Weighted clusters for a compass–Γ-type model on the octahedral lattice, K = (1, 1, 1), Γ = −0.3

Spins 1/2 with Pauli matrices σ = (X, Y, Z) sit on the infinite octahedral lattice (corner-sharing octahedra, as the anions of a cubic perovskite). Its 3D cell has three sites (A, B1, B2), and B1(−1,0,1) is B1 shifted by (−1,0,1) cells. Each cell's twelve bonds form three symmetry classes:
class 1, K₁ = 1: x-bonds A–B1, A–B1(−1,0,1), A–B2(−1,0,0), A–B2(0,1,0); y-bonds A–B1(−1,0,0), A–B1(0,0,1), A–B2, A–B2(−1,1,0) (making a connected net)
class 2, K₂ = 1: z-bonds B1–B2, B1–B2(0,1,−1) (making chains)
class 3, K₃ = 1: z-bonds B1–B2(0,1,0), B1–B2(0,0,−1) (making chains)
H = Σ K σᵞᵢσᵞⱼ + Γ Σ (σᵅᵢσᵝⱼ + σᵝᵢσᵅⱼ) counts each bond once, with Γ = −0.3. Here γ is the bond's own axis, and α and β are the other two. Bound the ground-state energy per site, e.

Bounds are rounded outwards (lower ones down, upper ones up). Unless stated otherwise, gaps and percentages come from the printed numbers.

Let k₁, k₂, k₃ be the means of ⟨σᵞσᵞ⟩ over each class and g₁, g₂, g₃ those of ⟨σᵅσᵝ + σᵝσᵅ⟩ over each class. Then e = (8/3)k₁ + (2/3)k₂ + (2/3)k₃ − 0.8 g₁ − 0.2 g₂ − 0.2 g₃. A symmetry that permutes the bonds' axes permutes X, Y and Z with them, by a rotation that includes time reversal if the permutation is odd. One bond is diagonal in Bell states, with levels −1, −1, 1.6, 0.4. Term by term, e ≥ −4 × 1 = −4.0000.

Any state bounds e from above. These repeat a unit along the given cell vectors, perhaps with commuting or disjoint gates on top, so that interval arithmetic can evaluate them on the infinite lattice.
optimized unit | repeated by | e ≤
three unentangled spins | (1,0,0) (0,1,0) (0,0,1) | −1.9135
three spins with 12 commuting gates exp(−iθSᶻSᶻ), one a bond, in local axes | (1,0,0) (0,1,0) (0,0,1) | −1.9807
one 12-site cluster | (1,1,0) (1,0,−2) (1,−1,0) | −1.9590
one 12-site cluster joined by three 4-site gates | (1,0,1) (1,0,−1) (0,2,0) | −1.9829

For Anderson's cluster bound, spread one cell's total couplings, 8 for k₁, 2 for k₂, 2 for k₃, −2.4 for g₁, −0.6 for g₂ and −0.6 for g₃, over the matching terms in a cluster, to make an operator W. Averaged over its symmetry copies, ⟨W⟩ = 3e in the ground state, so e ≥ λ/3 for its lowest eigenvalue λ. The weights can be tuned, and other terms added with weights that cancel over equivalent places, since neither changes that average. These are four of 28 clusters tried with tuned weights, each the best trade-off of bound and simplicity in its size range, except III, picked as a weaker contrast:
I, a square with two of its 18 neighbours: B1, B2, B1(0,0,1), B2(0,1,0), A, A(1,0,0)
II, a class-2 bond with six of its twelve neighbours: B1, B2, A, A(1,0,0), B1(0,0,1), B2(0,1,0), B1(0,−1,0), B2(0,0,−1)
III, a square with four of its 16 neighbours: B1, B2, B1(0,−1,0), B2(0,0,−1), A(0,−1,0), A(0,0,−1), A(1,−1,0), A(1,0,−1)
IV, B1 with its eight neighbours and two further sites: B1, B2, B2(0,1,−1), B2(0,1,0), B2(0,0,−1), B1(0,0,1), B1(0,0,−1), A, A(1,0,0), A(0,0,−1), A(1,0,−1)

The table has certified lower bounds on e, with the number of free weights in brackets. The gap is from a row's best bound to the best trial state's energy, relative to that energy's magnitude, 1.9829.
cluster | sites | bonds by class | equal weights | tuned weights | added pair terms | added four-site terms | gap | seconds
I | 6 | 8+2+2 | −2.2385 | none free | none free | none free | 13% | 0.1
II | 8 | 8+3+4 | −2.3040 | −2.1810 (8) | −2.1535 (30) | not run | 8.6% | 2
III | 8 | 8+2+2 | −2.5256 | none free | −2.3439 (4) | not run | 18% | 0.3
IV | 11 | 16+4+4 | −2.1584 | −2.1321 (10) | −2.0943 (55) | not run | 5.6% | 23
On IV, tuned weights close 15% of the gap from −2.1584 and added pair terms 22%. The 6 sites of I beat the 8 of III by 0.1054.

Number the sites of IV from 1 to 11. Each row's terms share its weight evenly.
for | terms | equal weight | mean in a ground state of that W | tuned weight
k₁ | 1–8, 1–9, 1–10, 1–11 | 2 | −0.449 | 3.39
k₁ | 2–8, 2–9, 3–10, 3–11 | 2 | −0.488 | 2.25
k₁ | 4–8, 4–9, 5–10, 5–11 | 2 | −0.498 | 1.18
k₁ | 6–8, 6–9, 7–10, 7–11 | 2 | −0.483 | 1.18
k₂ | 1–2, 1–3 | 1 | −0.337 | 1.6
k₂ | 4–6, 5–7 | 1 | −0.380 | 0.4
k₃ | 1–4, 1–5 | 1 | −0.374 | 1.26
k₃ | 2–6, 3–7 | 1 | −0.517 | 0.74
g₁ | 1–8, 1–9, 1–10, 1–11 | −0.6 | 0.266 | −0.82
g₁ | 2–8, 2–9, 3–10, 3–11 | −0.6 | 0.208 | −0.57
g₁ | 4–8, 4–9, 5–10, 5–11 | −0.6 | 0.193 | −0.58
g₁ | 6–8, 6–9, 7–10, 7–11 | −0.6 | 0.231 | −0.43
g₂ | 1–2, 1–3 | −0.3 | 0.438 | −0.55
g₂ | 4–6, 5–7 | −0.3 | 0.411 | −0.05
g₃ | 1–4, 1–5 | −0.3 | 0.517 | −0.15
g₃ | 2–6, 3–7 | −0.3 | 0.276 | −0.45
Equal weights let k₁ be −0.498 on 4–8 but −0.449 on the equivalent 1–8. Tuning gives these two terms the weights 0.30 and 0.85, and both means become −0.463 in a mixture of the tuned W's lowest states. With these rounded weights, interval Cholesky factorization proves W ≥ −6.3963, so e ≥ −2.1321.

That optimum still tells apart operators that the lattice makes equivalent. Added terms equalize the sets (a), (b) and (c) in turn, each the best of up to four tried, using seven of the 45 further free weights.
set | added terms | mean just before its turn | weight
(a) | X₈Z₁₀, Z₉X₁₁, Y₉Z₁₁, Z₈Y₁₀ | −0.285 | −0.66
(a) | X₉Z₁₁, Z₈X₁₀, Y₈Z₁₀, Z₉Y₁₁ | −0.196 | 0.66
(b) | X₁X₉, X₁X₁₀, Y₁Y₈, Y₁Y₁₁ | −0.310 | 0.44
(b) | X₂X₈, X₃X₁₁, Y₂Y₉, Y₃Y₁₀ | −0.359 | −0.23
(b) | X₄X₉, X₅X₁₀, Y₄Y₈, Y₅Y₁₁ | −0.303 | 0.12
(b) | X₆X₈, X₇X₁₁, Y₆Y₉, Y₇Y₁₀ | −0.373 | −0.33
(c) | Z₁X₉, Z₁X₁₀, Z₁Y₈, Z₁Y₁₁ | −0.006 | 0.4
(c) | Z₂X₈, Z₃X₁₁, Z₂Y₉, Z₃Y₁₀ | −0.042 | −0.04
(c) | Z₄X₉, Z₅X₁₀, Z₄Y₈, Z₅Y₁₁ | −0.039 | −0.17
(c) | Z₆X₈, Z₇X₁₁, Z₆Y₉, Z₇Y₁₀ | −0.061 | −0.19
The 16 earlier weights are now 3.88, 1.63, 1.69, 0.8, 1.53, 0.47, 2, 0, −1.44, −0.37, −0.54, −0.05, −0.45, −0.15, −0.62, 0.02. With this rounding, W ≥ −6.3341, so e ≥ −2.1114, a gain of 0.0207. With unrounded weights, the three steps bring 57%, 28% and 15% of the gain. The table's −2.0943 comes from a separate certificate, with all 55 free weights tuned to seven decimals.

The best lower bound is the table's entry for IV with added pair terms, whose certificate isn't printed. So −2.0943 ≤ e ≤ −1.9829, which is 0.0694 to 0.1808 below the unentangled state's −1.9135. Diagonalizing 12 sites with periods (1,1,1) (1,1,−1) (1,−1,1) gives an uncertified −2.0423.
uncertified mean | optimum of cluster IV | best trial state | difference × coefficient in e
k₁ | −0.4476 | −0.3997 | 0.1277
k₂ | −0.3774 | −0.3565 | 0.0139
k₃ | −0.4194 | −0.3823 | 0.0247
g₁ | 0.2244 | 0.2436 | −0.0154
g₂ | 0.4852 | 0.5831 | −0.0196
g₃ | 0.4640 | 0.5644 | −0.0201
The last column adds up to 0.1112, which differs from cluster IV's gap of 0.1114 owing to rounding.

Retuning cluster II, without added terms, at other values of Γ gives these bounds, beside some of its uncertified means:
Γ | e ≥ | g₁ | g₂ | g₃
−0.9 | −3.4485 | 0.57 | 0.97 | 0.93
−0.7 | −2.9223 | 0.49 | 0.89 | 0.84
−0.5 | −2.4807 | 0.37 | 0.71 | 0.65
−0.1 | −2.0404 | 0.09 | 0.11 | 0.08
0.1 | −2.0389 | −0.07 | −0.06 | −0.11
0.5 | −2.2505 | −0.08 | −0.34 | −0.41
Used as a trial state at another Γ, the original ground state has energy e + ((8/3)g₁ + (2/3)g₂ + (2/3)g₃)(Γ + 0.3), which can't be below that row's bound. Since e ≤ −1.9829, Γ = 0.1 gives (8/3)g₁ + (2/3)g₂ + (2/3)g₃ ≥ (−2.0389 + 1.9829)/0.4 ≥ −0.140 and Γ = −0.7 gives (8/3)g₁ + (2/3)g₂ + (2/3)g₃ ≤ (−2.9223 + 1.9829)/(−0.4) ≤ 2.349.